Using the spin of an open shell in a 2-RDM bound: 6 electrons in 6 orbitals of triplet 1,3-pentadiene with its C1–C2 bond stretched to 1.90 Å

Triplet 1,3-pentadiene (C₅H₈, SMILES C=C/C=C/C, with its heavy atoms numbered from the left), with its C1–C2 bond stretched from 1.43 to 1.90 Å. Bond lengths in Å: C2–C3 1.36. We keep 6 electrons in 6 localized ROHF/6-31G* orbitals of the triplet, and freeze the other 32. Filled in the mean field: 1 = σ(C2–C3), 2 = π(C2–C3). Half filled: 3 = p(C1), 4 = p(C2) − p(C4). Empty: 5 = π*(C2–C3), 6 = σ*(C2–C3).

H = Σ h_pq E_pq + ½ Σ (pq|rs)(E_pq E_rs − δ_qr E_ps), where E_pq = a_p†a_q + b_p†b_q, and a and b annihilate up and down electrons. Our bounds are for this finite model, defined by these rounded integrals, with h_pq = h_qp, (pq|rs) = (qp|rs) = (rs|pq) and all others zero. Repulsion integrals under 5 were replaced by their mean field. All energies are in millihartree.
h11 = −3057, h22 = −2229, h33 = −1364, h44 = −1580, h55 = −1904, h66 = −1794, h13 = 1, h14 = −7, h16 = 10, h23 = 64, h24 = −132, h25 = 68, h34 = −33, h35 = −85, h36 = 1, h45 = −200, h46 = −14
(11|11) = 761, (11|22) = 494, (11|33) = 222, (11|44) = 297, (11|55) = 495, (11|66) = 683, (22|22) = 425, (22|33) = 208, (22|44) = 300, (22|55) = 434, (22|66) = 479, (33|33) = 551, (33|44) = 145, (33|55) = 211, (33|66) = 223, (44|44) = 447, (44|55) = 317, (44|66) = 298, (55|55) = 468, (55|66) = 504, (66|66) = 669
(12|12) = 59, (14|14) = 10, (15|15) = 23, (16|16) = 145, (23|23) = 7, (24|24) = 55, (25|25) = 111, (26|26) = 26, (35|35) = 8, (45|45) = 59, (46|46) = 6, (56|56) = 38
(11|14) = 8, (11|23) = −32, (11|24) = 72, (11|25) = −20, (11|35) = 22, (11|45) = 63, (11|46) = 6, (22|16) = −9, (22|23) = −25, (22|24) = 37, (22|25) = −25, (22|35) = 20, (22|45) = 40, (33|16) = 22, (33|23) = 33, (33|24) = 34, (33|25) = 21, (33|35) = −37, (33|45) = 34, (44|16) = −11, (44|23) = −16, (44|24) = −61, (44|35) = 14, (44|45) = −67, (55|16) = −17, (55|23) = −26, (55|24) = 32, (55|25) = −33, (55|35) = 23, (55|45) = 39, (66|14) = 7, (66|23) = −30, (66|24) = 63, (66|25) = −23, (66|35) = 23, (66|45) = 63, (66|46) = 6
(12|13) = −8, (12|14) = 21, (12|46) = 10, (12|56) = 43, (13|56) = −6, (14|15) = 5, (14|26) = 6, (14|46) = 6, (14|56) = 15, (15|26) = 24, (15|46) = 8, (16|23) = 10, (16|24) = 36, (16|25) = 95, (16|35) = −13, (16|45) = 36, (23|25) = 14, (23|35) = −6, (24|25) = 34, (24|45) = 52, (25|35) = −15, (25|45) = 28, (26|46) = 8, (46|56) = 8

How cheaply can we narrow the window on the energy E of the lowest triplet, and how much comes from its spin alone? The variational 2-RDM (two-electron reduced density matrix) lower bound, or bootstrap, is a semidefinite program. Its unknowns are the one- and two-body moments (expectation values), and it minimizes ⟨H⟩ under conditions that the true state meets. The moments that it finds, the minimizer, need not be those of any state. They can be taken real, and averaged over spin rotations. For an open shell, averaging over rotations makes the program smaller but the bound weaker. We start with the sum rules ⟨N⟩ = 6, ⟨E_pq N⟩ = 6⟨E_pq⟩ and ⟨S²⟩ = 2, and with ⟨O†O⟩ ≥ 0 for every O that removes two electrons (the P condition), adds two (Q) or moves one (G). Our plan from the start is to take the state with Sz = S in place of the average over rotations. In the first step we compare that with some cheap conditions, and then we set a target for the gap. At each later step we try further conditions, going on to larger ones, up to a limit, if none gains much. We shortlist them by their results, and from that list keep the cheapest that meets the target, or else the cheapest that gains at least half as much as the best.

For orbital 1, say, α1 = a1†a1, β1 = b1†b1, α1′ = 1 − α1, n1 = E11, m1 = 2 − n1, q1 = n1 − 1, S1 is its spin, and z1, s1 and d1 project on zero, single and double occupation. A configuration lists the number of electrons in each orbital. The upper bound comes from a trial state, here the lowest triplet eigenvector, at −8399.782. Its main configurations, with their weights rounded down, are 221100 92.8%, 211110 3.2%, 201120 1.8%, 111111 0.60%, 211200 0.36%, 021102 0.27%. Numbers are computed in floating point unless they are called proved. Proved bounds are rounded outwards. Unproved energies and gains can be off by 1 in their last digit, as we round them so that they add up. Working uses the printed numbers, an expectation value given without working uses the unrounded moments, and a 0 may be a small number rounded.

Step 1. P, Q and G give −8408.169, which leaves a gap of 8.387. We show a few of the moments, rounded, in units of 10⁻⁴. We mostly pick ones that differ a lot from the trial state's, or that a test below depends on.
moment | meaning | trial state | minimizer
d6 | σ*(C2–C3) doubly occupied | 33 | 54
m2n5 | holes in π(C2–C3) times electrons in π*(C2–C3) | 1221 | 1521
S2·S3 | spin correlation of π(C2–C3) and p(C1) | 86 | 187
S2·S4 | spin correlation of π(C2–C3) and orbital 4 | −143 | −219
S2·S6 | spin correlation of π(C2–C3) and σ*(C2–C3) | 16 | 37
S3·S5 | spin correlation of p(C1) and π*(C2–C3) | 78 | 151
E61E52 | electrons from σ(C2–C3) to σ*(C2–C3) and from π(C2–C3) to π*(C2–C3) | −1350 | −1639
Against the trial state, the minimizer changes the terms of H that move no electrons by +11.89. Among the others, it saves most on moving two electrons from σ(C2–C3) and π(C2–C3) to π*(C2–C3) and σ*(C2–C3) (−6.39), then an electron from π(C2–C3) to π*(C2–C3) (−3.98), then a pair from π(C2–C3) to π*(C2–C3) (−3.44).

In this step we search separately for inequalities that involve the total spin, and reserve up to two numbered tests for them, even if other kinds of test promise more. To find the other numbered tests, we scan thousands of simple inequalities at the minimizer, and pick a few that it breaks, favouring short ones with a large estimated gain.

(1) While p(C1) holds one electron, the other orbitals have spin ½ or 3/2, to make 1 in all. Then S3·S = ½(S² + S3² − (S − S3)²) is 1 or −½. So S3·S ≤ s3.
⟨S3·S⟩ = ⟨¾ s3 + S1·S3 + S2·S3 + S3·S4 + S3·S5 + S3·S6⟩ = ¾(9970) + 42 + 187 + 2332 + 151 + 41 = 10230.5
⟨s3 − S3·S⟩ = 9970 − 10230.5 = −260.5, which is impossible. The trial state gives 9.3.

(2) The spin of π(C2–C3) can couple to σ*(C2–C3) only while that holds one electron, and S2·S6 is −¾ in a singlet and ¼ in a triplet. So S2·S6 ≤ ¼ s6.
⟨¼ s6 − S2·S6⟩ = ¼(68) − 37 = −20, which is impossible. The trial state gives 2.1.

(3) An odd number of electrons in π(C2–C3), orbital 4 and π*(C2–C3) leaves a net spin. With Y = m2 − q4 − n5 and T = S2 + S4 + S5, Y + 2Tz is odd, so its square is at least 1, and averaging over rotations gives 3Y² + 4T² ≥ 3.
⟨Y²⟩ = ⟨1 + m2 + n5 + 2 z2 − s4 + 2 d5 − 2 m2q4 − 2 m2n5 + 2 q4n5⟩ = 10000 + 963 + 907 + 2(353) − 9820 + 2(316) − 2(114) − 2(1521) + 2(−43) = 32
⟨T²⟩ = ⟨¾ s2 + ¾ s4 + ¾ s5 + 2 S2·S4 + 2 S2·S5 + 2 S4·S5⟩ = ¾(257) + ¾(9820) + ¾(275) + 2(−219) + 2(44) + 2(−236) = 6942
⟨3Y² + 4T² − 3⟩ = 3(32) + 4(6942) − 30000 = −2136, which is impossible. The trial state gives 382.

Erdahl's T2 condition is ⟨O†O + OO†⟩ ≥ 0 for any sum O of products of a creator followed by two annihilators. The three-body terms cancel. T2′ extends T2 by letting each of its two squares add its own single annihilators, on any of the same orbitals, to O. Braces limit O to some orbitals. Three sets in braces give the orbitals for each of O's three factors. We can ask that a few orbitals have a positive reduced density matrix, with only the electron numbers and spins that the other orbitals can complete. Its higher moments are new unknowns, shared with any other condition on those orbitals.
A condition's cost is its number of Lagrange multipliers: one for an equation or inequality, and r(r + 1)/2 for each spin block with r rows, which makes 2034 for P, Q and G. Its least eigenvalue is that of its matrix at the current minimizer, in the moments' units, with a row for each distinct product of operators. Its gain is the rise in the bound when we add it and solve again. A density matrix has a row for each allowed state. Higher moments are chosen to make the least eigenvalue as large as possible, even where kept conditions share them.
Instead of averaging over rotations, we can take the member |ψ⟩ of the multiplet with Sz = S. Its up and down moments are then separate unknowns, the sum rules say that N↑ − 4, N↓ − 2 and S₊ = Σ a_p†b_p annihilate it, and each block has one change in Sz instead of one spin.
To search for good orbitals for a type of condition, we estimate the gains of many choices, solve with up to three of the most promising, and list the best. Other candidates may just take the orbitals of a numbered test. In all we solve with 15 conditions, and list 9.
condition | cost | least eigenvalue | gain
(1) alone | 1 | – | 0.412
(1) for every choice of orbitals | 6 | – | 0.412
density matrix of {2,6} | 15 | −10 | 0.282
(2) for every choice of orbitals | 30 | – | 0.856
density matrix of {2,4,5} | 103 | −11 | 1.816
T2 on {3,5}†{2,4}{4,5} | 126 | −181 | 0.783
T2′ on {2,5}†{4}{2,4,5} | 146 | −122 | 0.821
T2 on {2,4,5} | 423 | −149 | 1.291
P, Q and G for Sz = S | 5772 | – | 6.570
Taking Sz = S gains most in this table, but we put a low cap on the others' cost. Adding all of T1 instead, as defined below, would gain 7.012 at a cost of 2695. As planned, we take Sz = S from now on, and the gap falls to 1.817. We set a target of 0.15.

Step 2. The unit is now 10⁻⁵.
moment | meaning | trial state | minimizer
d6 | σ*(C2–C3) doubly occupied | 331 | 442
m1n6 | holes in σ(C2–C3) times electrons in σ*(C2–C3) | 1989 | 2346
α2 − β2 | spin density of π(C2–C3) | 3122 | 3416
α4 − β4 | spin density of orbital 4 | 94395 | 93865
S2·S5 | spin correlation of π(C2–C3) and π*(C2–C3) | 485 | 642

T1 is like T2, but for products of three annihilators. The negative eigenvalues of the whole T1 matrix, over spin orbitals, add up to −2517 in those units, with most weight on products of the orbitals 126 (15%), 156 (11%), 256 (11%) and 125 (9%). Those of T2 add up to −11891, led by 6†16 (5%), 6†26 (5%), 5†16 (4%) and 6†56 (4%).

(4) X = α1′ + β1′ − α6 takes integer values, so X(X − 1) ≥ 0.
⟨½X(X − 1)⟩ = ⟨α6 + α1′β1′ − α1′α6 − β1′α6⟩ = 761 + 411 − 706 − 488 = −22, which is impossible. The trial state gives 29.2. Mixing in 22/51.2 ≈ 43% of the trial state would repair it, so alone it can close at most that much of the gap.

(5) The spin of σ*(C2–C3) can't pair fully with σ(C2–C3) and π*(C2–C3) at once. They have spin j ≤ 1, and its product with a spin ½ is at least −(j + 1)/2. So S6·(S1 + S5) ≥ −s6.
⟨s6 + S1·S6 + S5·S6⟩ = 602 + (−362) + (−344) = −104, which is impossible. The trial state gives 59. So alone it can close at most 104/163 ≈ 64% of the gap.

Spin-resolved P, Q and G count only the part of O|ψ⟩ whose spin equals its Sz = M ≥ 0. With O′ = [S₊, O] and O″ = [S₊, O′], its squared norm is ⟨O†O⟩ − ⟨O′†O′⟩/(2M + 2) + ⟨O″†O″⟩/(2(2M + 2)(2M + 3)).
We solve with 14 conditions, and list 11.
condition | cost | least eigenvalue | gain
(4) alone | 1 | – | 0.010
(5) alone | 1 | – | 0.038
density matrix of {1,6} | 26 | – | 0.012
(5) for every choice of orbitals | 60 | – | 0.038
T1 on {1,2,6} | 92 | −103 | 0.146
density matrix of {1,5,6} | 205 | – | 0.438
T2 on {2,4,5}†{1,6}{1,6} | 252 | −116 | 0.322
T1 on {1}{5,6}{1,2,4,6} | 372 | −112 | 0.668
spin-resolved P | 906 | −13 | 0.007
spin-resolved Q | 906 | −11 | 0.003
spin-resolved G | 3960 | −30 | 0.197
We keep the density matrix of {1,5,6}, and the gap falls to 1.379.

Step 3. The unit is now 10⁻⁴.
moment | meaning | trial state | minimizer
m2 | holes in π(C2–C3) | 881 | 914
m2n6 | holes in π(C2–C3) times electrons in σ*(C2–C3) | 83 | 111
α4 − β4 | spin density of orbital 4 | 9439 | 9403
α5 − β5 | spin density of π*(C2–C3) | 272 | 293
E61² | a pair from σ(C2–C3) to σ*(C2–C3) | −1108 | −1200

The negative eigenvalues of T1 add up to −207, led by 126 (13%), 256 (12%), 156 (9%) and 125 (8%). Those of T2 add up to −938, led by 5†26 (4%), 2†15 (4%), 6†16 (4%) and 6†26 (4%).

(6) This tests the spins and occupations of σ(C2–C3), π(C2–C3) and σ*(C2–C3) with the T1 operators u = b1a2b6 and v = b1b2a6, writing (u,v) for ⟨u†v + vu†⟩.
(u,u) = ⟨β1α2β6 + β1′α2′β6′⟩ = ⟨β6 + β1′α2′ − β1′β6 − α2′β6⟩ = 73 + 31 − 69 − 28 = 7
(v,v) = ⟨β1β2α6 + β1′β2′α6′⟩ = ⟨α6 + β1′β2′ − β1′α6 − β2′α6⟩ = 77 + 19 − 47 − 42 = 7
(u,v) = ⟨−a2†b6†b2a6⟩ = 15
For O = u − v, (O,O) = 7 + 7 − 2(15) = −16, which is impossible. The trial state gives 2.2.

We solve with 13 conditions, and list 10.
condition | cost | least eigenvalue | gain
(6) alone | 1 | – | 0.042
T1 on {6}{1,6}{2,5} | 78 | −8.5 | 0.118
T1 on {1,2,6} | 92 | −8.2 | 0.057
density matrix of {1,2,6} | 205 | – | 0.167
T1 on {1}{5,6}{1,2,4,6} | 372 | −9.3 | 0.323
T2 on {2,4,6}†{6}{1,5} | 384 | −7.4 | 0.119
density matrices of {1,2,6}, {2,4,6} and {2,5,6} | 615 | – | 0.209
spin-resolved Q | 906 | −1.3 | 0.012
spin-resolved P | 906 | −0.81 | 0.013
spin-resolved G | 3960 | −2.6 | 0.153
We keep the density matrix of {1,2,6}, and the gap falls to 1.212.

Step 4.
moment | meaning | trial state | minimizer
m2 | holes in π(C2–C3) | 881 | 910
m1n6 | holes in σ(C2–C3) times electrons in σ*(C2–C3) | 199 | 223
α2 − β2 | spin density of π(C2–C3) | 312 | 329
α4 − β4 | spin density of orbital 4 | 9439 | 9408
E61² | a pair from σ(C2–C3) to σ*(C2–C3) | −1108 | −1188
Against the trial state, the minimizer changes the terms of H that move no electrons by +2.37. Among the others, it saves most on moving a pair from σ(C2–C3) to σ*(C2–C3) (−1.16), then an electron from π(C2–C3) to π*(C2–C3) (−0.66), then a pair from π(C2–C3) to π*(C2–C3) (−0.54).

The negative eigenvalues of T1 add up to −185, led by 125 (10%), 126 (10%), 156 (9%) and 256 (9%). Those of T2 add up to −817, led by 5†16 (5%), 2†16 (5%), 2†15 (4%) and 5†26 (4%).

(7) This tests the amplitude for moving two electrons from σ(C2–C3) and π*(C2–C3) to π(C2–C3) and σ*(C2–C3) with the T2 operators u = b2†b1b6, v = a1†b1a5, w = a5†a6b6 and x = a1†b2a6.
(u,u) = ⟨β1β2′β6 + β1′β2β6′⟩ = ⟨β1′ − β1′β2′ − β1′β6 + β2′β6⟩ = 76 − 19 − 67 + 22 = 12
(v,v) = ⟨α1′β1α5 + α1β1′α5′⟩ = ⟨β1′ − α1′β1′ + α1′α5 − β1′α5⟩ = 76 − 39 + 22 − 32 = 27
(w,w) = ⟨α5′α6β6 + α5α6′β6′⟩ = ⟨α5 − α5α6 − α5β6 + α6β6⟩ = 578 − 19 − 33 + 40 = 566
(x,x) = ⟨α1′β2α6 + α1β2′α6′⟩ = ⟨β2′ − α1′β2′ + α1′α6 − β2′α6⟩ = 620 − 33 + 68 − 33 = 622
(u,v) = ⟨a1†b6†b2a5⟩ = −13
(u,w) = ⟨a6†b2†b1a5⟩ = −74
(u,x) = 0
(v,w) = 0
(v,x) = ⟨a6†b2†b1a5⟩ = −74
(w,x) = ⟨a1†b6†b2a5⟩ = −13
For O = 14u + 8v + 2w + x, (O,O) = 196(12) + 64(27) + 4(566) + 622 + 224(−13) + 56(−74) + 28(0) + 32(0) + 16(−74) + 4(−13) = −1326, which is impossible. The trial state gives 1173.

We solve with 17 conditions, and list 12.
condition | cost | least eigenvalue | gain
(7) with any coefficients | 10 | −5.1 | 0.029
T1 on {2,4,5} | 92 | −1.7 | 0.015
T1 on {1}{1,2}{1,5,6} | 96 | −3.7 | 0.104
density matrix of {2,4,5} | 205 | – | 0.032
T1 on {1}{5,6}{1,2,4,6} | 372 | −6.2 | 0.209
density matrices of {2,3,5}, {2,4,5} and {3,4,5} | 615 | – | 0.055
T1 on {1,2,5,6} | 620 | −9.5 | 0.355
density matrices of {2,3,4}, {2,3,5}, {2,4,5} and {3,4,5} | 820 | – | 0.055
T2 on {2,4,5,6}†{6}{1,5,6} | 884 | −5.7 | 0.136
spin-resolved Q | 906 | −1.2 | 0.009
spin-resolved P | 906 | −0.90 | 0.009
spin-resolved G | 3960 | −3.2 | 0.146
We keep T1 on {1}{5,6}{1,2,4,6}, and the gap falls to 1.003.

Step 5.
moment | meaning | trial state | minimizer
m2 | holes in π(C2–C3) | 881 | 909
m1n5 | holes in σ(C2–C3) times electrons in π*(C2–C3) | 80 | 99
α2 − β2 | spin density of π(C2–C3) | 312 | 327
α4 − β4 | spin density of orbital 4 | 9439 | 9410
E61² | a pair from σ(C2–C3) to σ*(C2–C3) | −1108 | −1159

The negative eigenvalues of T1 add up to −143, led by 125 (9%), 256 (9%), 126 (7%) and 156 (7%). Those of T2 add up to −628, led by 2†15 (5%), 5†26 (5%), 6†16 (3%) and 5†16 (3%).

(8) This tests the amplitude for moving two electrons from σ(C2–C3) and π*(C2–C3) to π(C2–C3) and σ*(C2–C3) with the T1 operators u = b1a5b6, v = a1b5b6, w = a1b4b6 and x = b2a6b6.
(u,u) = ⟨β1α5β6 + β1′α5′β6′⟩ = ⟨β1′ − β1′α5 − β1′β6 + α5β6⟩ = 11
(v,v) = ⟨α1β5β6 + α1′β5′β6′⟩ = ⟨α1′ − α1′β5 − α1′β6 + β5β6⟩ = 19
(w,w) = ⟨α1β4β6 + α1′β4′β6′⟩ = ⟨α1′ − α1′β4 − α1′β6 + β4β6⟩ = 29
(x,x) = ⟨β2α6β6 + β2′α6′β6′⟩ = ⟨β2′ − β2′α6 − β2′β6 + α6β6⟩ = 600
(u,v) = ⟨−a1†b5†b1a5⟩ = 12
(u,w) = ⟨−a5†b1†b4a1⟩ = 5
(u,x) = ⟨a6†b2†b1a5⟩ = −73
(v,w) = ⟨−b5†b4α1′ + b5†b4β6⟩ = −6
(v,x) = ⟨−a6†b2†b5a1⟩ = −47
(w,x) = ⟨−a6†b2†b4a1⟩ = −26
For O = 14u − 7v − 3w + x, (O,O) = 196(11) + 49(19) + 9(29) + 600 − 196(12) − 84(5) + 28(−73) + 42(−6) − 14(−47) − 6(−26) = −306, which is impossible. The trial state gives 119. So alone it can close at most 306/425 ≈ 72% of the gap.

We solve with 15 conditions, and list 10.
condition | cost | least eigenvalue | gain
(8) alone | 1 | – | 0.017
density matrix of {2,4,5} | 205 | – | 0.029
density matrices of {2,3,5} and {2,4,5} | 410 | – | 0.049
T2 on {1,6}†{2,5}{2,4,5} | 548 | −8.3 | 0.157
T1 on {1,2,5,6} | 620 | −6.7 | 0.178
spin-resolved P | 906 | −0.49 | 0.010
spin-resolved Q | 906 | −0.55 | 0.008
T2 on {1,6}†{2,5}{2,3,4,5} | 1300 | −9.7 | 0.218
T1 on {1,6}{1,2,5,6}{2,4,5,6} | 1650 | −10 | 0.491
spin-resolved G | 3960 | −2.5 | 0.115
We keep T1 on {1,6}{1,2,5,6}{2,4,5,6}, and the gap falls to 0.512.

Step 6.
moment | meaning | trial state | minimizer
m1 | holes in σ(C2–C3) | 138 | 144
α2 − β2 | spin density of π(C2–C3) | 312 | 319
α4 − β4 | spin density of orbital 4 | 9439 | 9430
S3·S4 | spin correlation of p(C1) and orbital 4 | 2320 | 2312
E61E52 | electrons from σ(C2–C3) to σ*(C2–C3) and from π(C2–C3) to π*(C2–C3) | −1350 | −1392

The negative eigenvalues of T1 add up to −64, led by 256 (7%), 125 (6%), 126 (5%) and 134 (4%). Those of T2 add up to −266, led by 5†25 (3%), 6†16 (3%), 1†25 (3%) and 2†25 (3%).

We solve with 14 conditions, and list 11.
condition | cost | least eigenvalue | gain
density matrix of {2,4,5} | 205 | – | 0.018
T1 on {3,4}{2,3,5}{2,4,5} | 526 | −0.87 | 0.016
T1 on {2,3,4,5} | 620 | −0.94 | 0.017
spin-resolved P | 906 | −0.37 | 0.005
spin-resolved Q | 906 | −0.21 | 0.003
T2 on {1,6}†{2,5}{2,3,4,5} | 1300 | −1.7 | 0.004
T1 on {1,2,3,4,5} | 2660 | −1.6 | 0.046
spin-resolved G | 3960 | −2.4 | 0.022
T2 on {1,2,5,6}†{4,5}{1,2,5} | 4580 | −1.9 | 0.015
all of T1 | 8610 | −4.2 | 0.251
T2 on {1,2,5,6}†{1,2,5}{2,4,5,6} | 14904 | −3.8 | 0.062
The last addition has cut the gain of T2 on {1,6}†{2,5}{2,3,4,5} from 0.218 to 0.004. We keep all of T1, and the gap falls to 0.261.

We stop here, at our limit of six steps.

The bound falls short of the target. All three spin-resolved conditions, in place of our additions, would leave 1.615. Leaving out each addition in turn would lose 0.000, 0.000, 0.000, 0.000 and 0.251. For comparison, P, Q and G for Sz = S would leave 0.030 with all of T2′ at a cost of 109632.

For the conditions that we kept, the Lagrange multipliers write H as a constant plus terms with nonnegative expectation values (a sum-of-squares certificate, too long to print). Rounding them and the trial state, checking in exact arithmetic and rounding the result outwards proves −8400.044 ≤ E ≤ −8399.781.
Evaluating the certificate in the trial state shows where the remaining gap is, rounded so as to add up: 0.007 in P, 0.002 in Q, 0.189 in G, 0.002 in the density matrix of {1,2,6} and 0.061 in all of T1. The other conditions have under 0.001 each.